Proving Temple's hypothesis for ¹A₁′, ³E′ and ¹E′ in Be₃¹⁰⁺ (equilateral triangle, R = 0.8 bohr)

Two electrons move in the continuum around fixed nuclei: Be(1), Be(2) and Be(3) form an equilateral triangle of side R, where R = 0.8. In atomic units Ĥ = h₁ + h₂ + 1/r₁₂, with h = −∇²/2 − 4/r_Be(1) − 4/r_Be(2) − 4/r_Be(3). Energies omit the nuclear repulsion, 3·16/0.8 = 60. The point group is D3h, with Be(1) at (0.46, 0, 0), Be(2) at (−0.23, 0.40, 0) and Be(3) at (−0.23, −0.40, 0). In each of the sectors ¹A₁′ (totally symmetric), ³E′ (transforming like x) and ¹E′, the levels are E₀ ≤ E₁ ≤ …, with each multiplet counted once. How much repulsion must a bound on E₁ keep for Temple's inequality to bound E₀?

Bounds are rounded outwards (lower ones and ρ down, upper ones up). Gaps and widths come from the printed numbers, and the gaps are rounded up.

For a normalized ψ of K symmetrized correlated Gaussians, λ = ⟨Ĥ⟩ is an upper bound and r = (Ĥ − λ)ψ is the residual. If λ < ρ ≤ E₁, then (Ĥ − E₀)(Ĥ − ρ) ≥ 0, which gives Temple's E₀ ≥ λ − ‖r‖²/(ρ − λ). Even with half its kinetic energy, h is certified to stay above −29. So with T the electrons' kinetic energy and any s > 0, Ĥ + c ≥ (T + s)/2 for c = 58 + s/2. Dividing the product by Ĥ + c discounts the residual's short wavelengths, and gives the weighted bound E₀ ≥ λ − μ(ρ + c)/(ρ − λ) for a certified μ ≥ 2⟨r|(T + s)⁻¹|r⟩. Both norms are rounded up far enough to cover the rounding of λ.

The states of h below −6.4 are counted by the eigenvalues above 1 of its Birman–Schwinger kernel. Expanding that in 1518 Sturmians, with a bound on the rest, shows that eigenvalue number 13 is at most 0.933, so there are only 12: 3×a₁′ + 3×e′ + a₂″ + e″. Gaussian orbitals |i⟩ approximate those, and a₂″ + 2×a₁′ + 2×e′ + e″ more, marked °, allow for correlation. Bounds on their residuals prove h ≥ Σ eᵢ|i⟩⟨i| − 6.4(1 − P), where P projects on all 21. These are the main ones used below, with their radius about the centre of charge and their e:

orbital | √⟨r²⟩ | e
1a₁′ | 0.503 | −20.310
1e′ | 0.606 | −16.159
2a₁′ | 1.06 | −8.809
2e′ | 0.93 | −8.533
3e′ | 1.3 | −6.813
4e′° | 1.0 | −3.624
5a₁′° | 0.95 | −3.174
5e′° | 1.1 | −2.167

Without repulsion a configuration has its bare energy, the sum of its e. A state with an electron outside P is only known to lie above −20.310 − 6.4 = −26.710, a ceiling on every bound from these orbitals. Bazley's projection restores part of the repulsion: by Cauchy–Schwarz, 1/r₁₂ is at least the operator that is (Q r₁₂ Q)⁻¹ on a set Q of configurations and 0 elsewhere, so that replacement lowers every level. A bound is set either by an eigenvalue of the matrix inside Q or by something left outside. Q starts from the lowest two configurations. Each later step adds the lowest one outside if that holds the bound down, and otherwise the one that gains most at that step. The first few give a certificate: with their bare energies D on a diagonal and a rounded matrix M ≥ Q r₁₂ Q, completing squares in D + M⁻¹ − x leaves as many negative ones as there are eigenvalues below x. That is done with the exact M⁻¹ and shown rounded, without terms under 0.0005, and rounding M and x can leave it a little below the table's row for the same configurations. The conclusions use each table's last row, and not these short certificates. Each table also shows how far below λ the two bounds on E₀ fall with that ρ, rounded up.

¹A₁′ has 5·6/2 (a₁′⊗a₁′) + 5·6/2 (e′⊗e′) + 2·3/2 (a₂″⊗a₂″) + 2·3/2 (e″⊗e″) = 36 configurations. With K = 128 (48 s), λ = −38.7349575, ‖r‖² = 1.36, s = 10, c = 63 and μ = 6.21×10⁻⁶.

added to Q | its bare energy | ρ set by | ρ | ρ − λ | Temple gap | weighted gap
nothing |  | (1e′)² | −32.32 | 6.4149575 | 0.213 | 0.0000297
(1a₁′)² | −20.310 − 20.310 = −40.620 | (1e′)² | −32.32 | 6.4149575 | 0.213 | 0.0000297
(1e′)² | −16.159 − 16.159 = −32.318 | Q's matrix | −30.68 | 8.0549575 | 0.169 | 0.0000250
1e′ 2e′ | −16.159 − 8.533 = −24.692 | Q's matrix | −30.65 | 8.0849575 | 0.169 | 0.0000249
1e′ 3e′ | −16.159 − 6.813 = −22.972 | Q's matrix | −30.62 | 8.1149575 | 0.168 | 0.0000248
1e′ 5e′° | −16.159 − 2.167 = −18.326 | Q's matrix | −30.57 | 8.1649575 | 0.167 | 0.0000247
1e′ 4e′° | −16.159 − 3.624 = −19.783 | Q's matrix | −30.55 | 8.1849575 | 0.167 | 0.0000247
all 36 |  | Q's matrix | −30.37 | 8.3649575 | 0.163 | 0.0000243

Dropping the repulsion already gives ρ > λ. For the first three, with x = −30.647:

rows of M | rows of M⁻¹, to four decimals | diagonal of D + M⁻¹ − x
0.655  −0.192  0.029 | 1.6652  0.4750  0.0168 | −8.3078
−0.192  0.678  −0.139 | 0.4750  1.6515  0.2049 | −0.0195
0.029  −0.139  1.053 | 0.0168  0.2049  0.9763 | 6.9313

The quadratic form is about −8.308(v₁ − 0.057v₂ − 0.002v₃)² + 6.931(v₃ + 0.030v₂)² + 0.0015v₂². Outside Q nothing is below 1a₁′ 2a₁′ at −29.119, so E₁ ≥ −30.647.

³E′ has 5·5 (a₁′⊗e′) + 5·4/2 (e′⊗e′) + 2·2 (a₂″⊗e″) + 2·1/2 (e″⊗e″) = 40 configurations. With K = 128 (48 s), λ = −35.181751, ‖r‖² = 1.88, s = 10, c = 63 and μ = 2.62×10⁻⁵.

added to Q | its bare energy | ρ set by | ρ | ρ − λ | Temple gap | weighted gap
nothing |  | 1a₁′ 2e′ | −28.843 | 6.338751 | 0.297 | 0.000142
1a₁′ 1e′ | −20.310 − 16.159 = −36.469 | 1a₁′ 2e′ | −28.843 | 6.338751 | 0.297 | 0.000142
1a₁′ 2e′ | −20.310 − 8.533 = −28.843 | Q's matrix | −27.838 | 7.343751 | 0.256 | 0.000126
1a₁′ 4e′° | −20.310 − 3.624 = −23.934 | Q's matrix | −27.789 | 7.392751 | 0.255 | 0.000125
1e′ 2e′ | −16.159 − 8.533 = −24.692 | Q's matrix | −27.781 | 7.400751 | 0.255 | 0.000125
2a₁′ 2e′ | −8.809 − 8.533 = −17.342 | Q's matrix | −27.774 | 7.407751 | 0.254 | 0.000125
1e′ 5a₁′° | −16.159 − 3.174 = −19.333 | Q's matrix | −27.771 | 7.410751 | 0.254 | 0.000125
all 40 |  | Q's matrix | −27.749 | 7.432751 | 0.253 | 0.000125

Dropping the repulsion already gives ρ > λ. For the first three, with x = −27.79:

rows of M | rows of M⁻¹, to four decimals | diagonal of D + M⁻¹ − x
0.862  −0.035  −0.013 | 1.1624  0.0472  0.0262 | −7.5166
−0.035  0.997  −0.244 | 0.0472  1.0674  0.2565 | 0.0144
−0.013  −0.244  1.018 | 0.0262  0.2565  1.0441 | 4.9001

The quadratic form is about −7.517(v₁ − 0.006v₂ − 0.003v₃)² + 4.900(v₃ + 0.052v₂)² + 0.0013v₂². Outside Q nothing is below 1a₁′ 3e′ at −27.123, so E₁ ≥ −27.79, against the table's −27.789.

¹E′ has 5·5 (a₁′⊗e′) + 5·6/2 (e′⊗e′) + 2·2 (a₂″⊗e″) + 2·3/2 (e″⊗e″) = 47 configurations. With K = 128 (53 s), λ = −34.336574, ‖r‖² = 3.10, s = 10, c = 63 and μ = 4.96×10⁻⁵.

added to Q | its bare energy | ρ set by | ρ | ρ − λ | Temple gap | weighted gap
nothing |  | (1e′)² | −32.32 | 2.016574 | 1.54 | 0.000755
1a₁′ 1e′ | −20.310 − 16.159 = −36.469 | (1e′)² | −32.32 | 2.016574 | 1.54 | 0.000755
(1e′)² | −16.159 − 16.159 = −32.318 | Q's matrix | −30.93 | 3.406574 | 0.911 | 0.000467
1e′ 3e′ | −16.159 − 6.813 = −22.972 | Q's matrix | −30.90 | 3.436574 | 0.903 | 0.000464
1e′ 5e′° | −16.159 − 2.167 = −18.326 | Q's matrix | −30.87 | 3.466574 | 0.895 | 0.000460
1a₁′ 2e′ | −20.310 − 8.533 = −28.843 | Q's matrix | −30.84 | 3.496574 | 0.887 | 0.000457
1a₁′ 4e′° | −20.310 − 3.624 = −23.934 | Q's matrix | −30.82 | 3.516574 | 0.882 | 0.000454
all 47 |  | Q's matrix | −30.72 | 3.616574 | 0.858 | 0.000443

Dropping the repulsion already gives ρ > λ. For the first three, with x = −30.901:

rows of M | rows of M⁻¹, to four decimals | diagonal of D + M⁻¹ − x
0.589  −0.164  0.017 | 1.8032  0.3806  0.0200 | −3.7648
−0.164  0.785  −0.152 | 0.3806  1.3824  0.1499 | −0.0346
0.017  −0.152  1.359 | 0.0200  0.1499  0.7523 | 8.6813

The quadratic form is about 8.681(v₃ + 0.002v₁ + 0.017v₂)² − 3.765(v₁ − 0.101v₂)² + 0.0012v₂². Outside Q nothing is below 1a₁′ 2e′ at −28.843, so E₁ ≥ −30.901, against the table's −30.90.

Below, E₀ is enclosed by λ and the smallest gap. Separate Ritz calculations bound E₁ from above. The width of E₀'s enclosure is given relative to the ionization energy (the ion's ground energy, from a separate trial function, less this level's upper bound: −20.309 + 38.734 = 18.425 for ¹A₁′, −20.309 + 35.181 = 14.872 for ³E′, −20.309 + 34.336 = 14.027 for ¹E′).

sector | leading configurations of E₀ → E₁ (uncertified) | E₀ | width | E₁ | E₁ − E₀
¹A₁′ | (1a₁′)² (99%) → (1e′)² (97%) | [−38.7349818, −38.7349575] | 0.00013% | [−30.37, −30.131] | [8.364, 8.604]
³E′ | 1a₁′ 1e′ (over 99%) → 1a₁′ 2e′ (over 99%) | [−35.181876, −35.181751] | 0.00084% | [−27.749, −27.686] | [7.432, 7.496]
¹E′ | 1a₁′ 1e′ (97%) → (1e′)² (95%) | [−34.337017, −34.336574] | 0.0032% | [−30.72, −30.571] | [3.616, 3.767]

The second Ritz value of ψ's Gaussians, −27.255 in ³E′ and −30.549 in ¹E′, is above E₁ and would be a false ρ. The lowest triplet is ³E′, as the same methods give ³A₂′ ≥ −31.101, ³A₂″ ≥ −29.895, ³A₁′ ≥ −28.105 and at least −26.710 in every other sector.